A band-filling lower bound for the Hubbard model on the tetrahelix at n = 3/5

Spin-½ electrons move on an infinite one-dimensional lattice. The bonds are of three types:
  α (first neighbours): j–(j+1), with t = 1
  β (second neighbours): j–(j+2), with t = 0.5
  γ (third neighbours): j–(j+3), with t = 0.25
Each site has six bonds.

  H = −Σ_bonds t T_ij + Σ_sites U d_i,

with T_ij = Σ_σ (c†_iσ c_jσ + h.c.), n_i = n_i↑ + n_i↓ and d_i = n_i↑ n_i↓. Here U = 2. There are n = 3/5 electrons per site, and e is the ground-state energy per site. How well does Pauli's principle for the Hubbard operators bound e?

Bounds are rounded outwards (lower ones down, upper ones up). Gaps and percentages come from the printed numbers.

All sites are equivalent, so a ground state averaged over lattice symmetries and spin rotations has ⟨n_iσ⟩ = 3/10. Split c_σ into ξ_σ = c_σ(1 − n_−σ) and η_σ = c_σ n_−σ. Their mean anticommutators are 7/10 and 3/10, with no cross term. On a site Σ_σ η†η = 2d and ξ†η = 0, so for any μ and λ, H − μN is a quadratic form in (ξ, η). Each level ε of the hopping matrix gives it the block [[ε − μ, ε − λ], [ε − λ, ε − μ + 1]]. Since 0 ≤ A†A ≤ {A, A†} for any sum A of these operators, the matching block of occupations lies between 0 and diag(7/10, 3/10). Its least energy f is the sum of the negative eigenvalues of that diagonal matrix times the form's block. They solve E² − τE + D = 0, with τ the product's trace and D its determinant. With both spins,
  e ≥ 0.6μ + 2 avg f(ε),
where avg is the mean over the levels.

The band is ε = −2 cos k − cos 2k − 0.5 cos 3k. Let w sum the products of t over the walks of j steps from the origin to each site. By j:
    1: 1 on (−1), (1); 0.5 on (−2), (2); 0.25 on (−3), (3). Σw² = 2.625.
    2: 2.625 on (0); 1.5 on (−2), (2); 1.25 on (−1), (1); 1 on (−3), (3); 0.75 on (−4), (4); 0.25 on (−5), (5); 0.0625 on (−6), (6). Σw² = 2275/128.
The moment M_j = avg ε^j is (−1)^j w at the start, and M_2j = Σw². These and longer walks give M_1 = 0, M_2 = 2.625, M_3 = −4.5, M_4 = 2275/128, M_5 = −51.09375, M_6 ≈ 170.49, M_7 ≈ −546.03 and M_8 ≈ 1803.8. Numbers marked ≈ are rounded from exact fractions, which the later steps use.

A site's |t| add up to 3.5, so x = ε/3.5 lies in [−1, 1], and any polynomial p(x) ≤ f there gives a bound. It suffices that p ≤ 0, p ≤ τ and p² − τp + D ≥ 0, which exact root isolation confirms. The mean of x^j is M_j/3.5^j, shown rounded where it is long.
  μ = −0.5, λ = −0.9: τ = ε + 0.8, D = 0.042ε − 0.0126, p = −1.706x² + 1.035x − 0.157, and −0.3 + 2(−0.157 − 1.706 × 3/14) gives e ≥ −1.3452.
  μ = −0.2, λ = −0.6: τ = ε + 0.5, D = 0.042ε − 0.0252, p = 1.012x⁴ + 0.343x³ − 2.382x² + 1.186x − 0.16, and −0.12 + 2(−0.16 − 2.382 × 3/14 + 0.343 × (−36/343) + 1.012 × 0.11844) gives e ≥ −1.2932.
  μ = −0.3, λ = −0.7: τ = ε + 0.6, D = 0.042ε − 0.021, p = −3.861x⁶ − 4.24x⁵ + 3.311x⁴ + 3.054x³ − 2.823x² + 0.732x − 0.063, and −0.18 + 2(−0.063 − 2.823 × 3/14 + 3.054 × (−36/343) + 3.311 × 0.11844 − 4.24 × (−0.097281) − 3.861 × 0.092747) gives e ≥ −1.2639.
For the last, with each entry rounded from its exact value:
ε | τ | D | roots | f | p
−3.5 | −2.900 | −0.168 | −2.957, 0.057 | −2.957 | −2.982
−2.625 | −2.025 | −0.131 | −2.088, 0.063 | −2.088 | −2.122
−1.75 | −1.150 | −0.095 | −1.227, 0.077 | −1.227 | −1.237
−0.875 | −0.275 | −0.058 | −0.414, 0.139 | −0.414 | −0.454
0 | 0.600 | −0.021 | −0.033, 0.633 | −0.033 | −0.063
0.875 | 1.475 | 0.016 | 0.011, 1.464 | 0 | −0.001
1.75 | 2.350 | 0.053 | 0.023, 2.327 | 0 | −0.007
2.625 | 3.225 | 0.089 | 0.028, 3.197 | 0 | −0.459
3.5 | 4.100 | 0.126 | 0.031, 4.069 | 0 | −3.890

Upper bounds come from trial states. Uncorrelated sites, filled at random so as to minimize just the on-site terms, have energy 0. A Hartree–Fock state with no appreciable local spins and about equal densities on all sites gives e ≤ −1.1855. Matrix-product states of bond dimension 16, 40 and 100 give e ≤ −1.2075, −1.2148 and −1.2163. A gap is the distance from a lower bound to −1.2163, relative to the energy 1.2163 gained over the uncorrelated sites.

Higher degrees use longer walks:
highest degree allowed | μ | λ | lower bound | gap | seconds
2 | −0.5 | −0.9 | −1.3452 | 11% | 0.2
4 | −0.2 | −0.6 | −1.2932 | 6.3% | 0.2
6 | −0.3 | −0.7 | −1.2639 | 3.9% | 0.2
8 | −0.21 | −0.62 | −1.2524 | 3.0% | 0.2
12 | −0.23 | −0.66 | −1.2449 | 2.4% | 0.4
16 | −0.19 | −0.61 | −1.2426 | 2.2% | 0.8
24 | −0.2 | −0.62 | −1.2418 | 2.1% | 1

Bounding the two parts of H separately gives −1.3691 for the free band (at degree 24) and 0 for the on-site term, a gap of 13%. The table's last row closes 83% of that. With λ = μ, so that no multiple of ξ†η = 0 is added to H − μ Σ c†c, degree 24 gives −1.3231 in place of −1.2418.

Anderson's bound instead spreads one cell of H − μN over equivalent terms of an operator h on the sites 0 1 2 3 4 5, numbered from 1, and takes its lowest level over all particle numbers. The best weights, at μ = 0.01, round to
  h = −0.25(T_12 + T_56)/2 − 0.48(T_23 + T_45)/2 − 0.27 T_34 − 0.19(T_13 + T_46)/2 − 0.31(T_24 + T_35)/2 − 0.14(T_14 + T_36)/2 − 0.11 T_25 + 0.22(d_1 + d_6)/2 + 0.69(d_2 + d_5)/2 + 1.09(d_3 + d_4)/2 + 0.12(n_1 + n_6)/2 + 0.02(n_2 + n_5)/2 − 0.15(n_3 + n_4)/2.
With 0, 1, 2, … electrons the lowest levels are about 0.00, −0.69, −1.294, −1.324, −1.323, −1.16, −0.95, −0.67, −0.38, 0.08, 0.58, 1.22, 1.98. The proved minimum gives e ≥ −1.3245 + 0.01 × 0.6 = −1.3185. A separate certificate, not shown, has less rounded coefficients, and its own minimum over all particle numbers gives −1.3178.
Below, n varies, and new upper bounds are from mean-field states.
n | separate parts | degree 24 | cluster | upper bound
1/4 | −0.8121 | −0.7996 | −0.8523 | −0.7791
1/2 | −1.2968 | −1.2117 | −1.2897 | −1.1686
3/5 | −1.3691 | −1.2418 | −1.3178 | −1.2163
3/4 | −1.3653 | −1.1735 | −1.1979 | −1.0795
1 | −1.1803 | −0.8853 | −0.8042 | −0.7212
The cluster beats the degree-24 bound at n = 1.

Result: −1.2418 ≤ e ≤ −1.2163, a gap of 2.1%. The lower bound comes from band filling at degree 24, by a separate certificate that is not shown. The best mean-field energy found, −1.1855, is too high by 0.0308 to 0.0563.